Five particles with a nuclear force without exchange: the lowest level of each permutation symmetry

Five particles of equal mass move in the three-dimensional continuum at zero total momentum, with H = Σpᵢ²/2m + Σv(rᵢⱼ) over 10 pairs and v(r) = 61 exp(−r²) − 60 exp(−(r/1.8)²). Units are MeV and fm, with ħ²/m = 41.47. Functions of their positions are sorted by Young diagrams, from the symmetric [5] to the antisymmetric [1,1,1,1,1]. Bound the bottom E of the spectrum for each diagram with at most four columns (as spin and isospin require of nucleons). Which orderings follow?

Bounds are rounded outwards (lower ones down, upper ones up). Gaps come from the printed numbers.

Pairs. At zero total momentum H is the sum over pairs of ap² + v with a = 82.94/5 (Hall–Post), so an even pair is above that operator's lowest even level, and an odd pair above its lowest odd one (0 if there is none). These are at least −6.821 and 0. On average, even pairs outnumber odd ones by the diagram's content, Σ(column − row).
Stars. H is also half the sum, over each choice of a central particle, of the others moving independently around it in ap² + v with a = 41.47/4 (Lévy-Leblond). They must fill its levels as if each column of the diagram were one kind of fermion. Let Fₙ be the sum of the lowest n states; labels such as 1p count the levels within a partial wave. A column of length n then contributes [(5 − n)Fₙ + nFₙ₋₁]/2. The lowest states are at or above −10.193 (1s) and −1.814 (1p ×3).
diagram | content | even, odd pairs | pairs: E ≥
[4,1] | 5 | 7.5, 2.5 | −51.16
[3,2] | 2 | 6, 4 | −40.93
[3,1,1] | 0 | 5, 5 | −34.11
[2,2,1] | −2 | 4, 6 | −27.29
[2,1,1,1] | −5 | 2.5, 7.5 | −17.06
[1,1,1,1,1] | −10 | 0, 10 | 0
Stars beat pairs for none of these; for [1,1,1,1,1] they give 2.5 F₄ ≥ −39.09.

Upper bounds come from one determinant for each column, a product that has exactly that symmetry because the columns fill nested sets of oscillator orbitals, the lowest being exp(−r²/2s), filled in the order x, y, z, xx, xy, xz, yy, …. With Q quanta, their internal kinetic energy is 41.47(Q + 6)/2s, and their potential energy is a sum of Talmi integrals Iₖ, the means of v in the densities r²ᵏ exp(−r²/2s). The gap to the best lower bound is relative to the size of the lower bound. Where no s binds, separated particles give 0.
diagram | Q | ⟨V⟩ | s | E ≤ | gap
[4,1] | 1 | (15/2)I₀ + (5/2)I₁ | 1.71 | −39.62 | 23%
[3,2] | 2 | (23/4)I₀ + (7/2)I₁ + (3/4)I₂ | 1.97 | −15.82 | 61%
[3,1,1] | 2 | 5I₀ + 5I₁ | 1.89 | −14.42 | 58%
[2,2,1] | 3 | (7/2)I₀ + (11/2)I₁ + I₂ | – | 0 | –
[2,1,1,1] | 3 | (5/2)I₀ + (15/2)I₁ | – | 0 | –
[1,1,1,1,1] | 5 | (81/8)I₁ − (11/4)I₂ + (21/8)I₃ | – | 0 | –

What follows. The bounds order 6 of the 15 pairs of diagrams, through chains of these steps: [4,1] is below [3,1,1], [2,2,1] and [2,1,1,1]; [3,2] and [3,1,1] are below [1,1,1,1,1].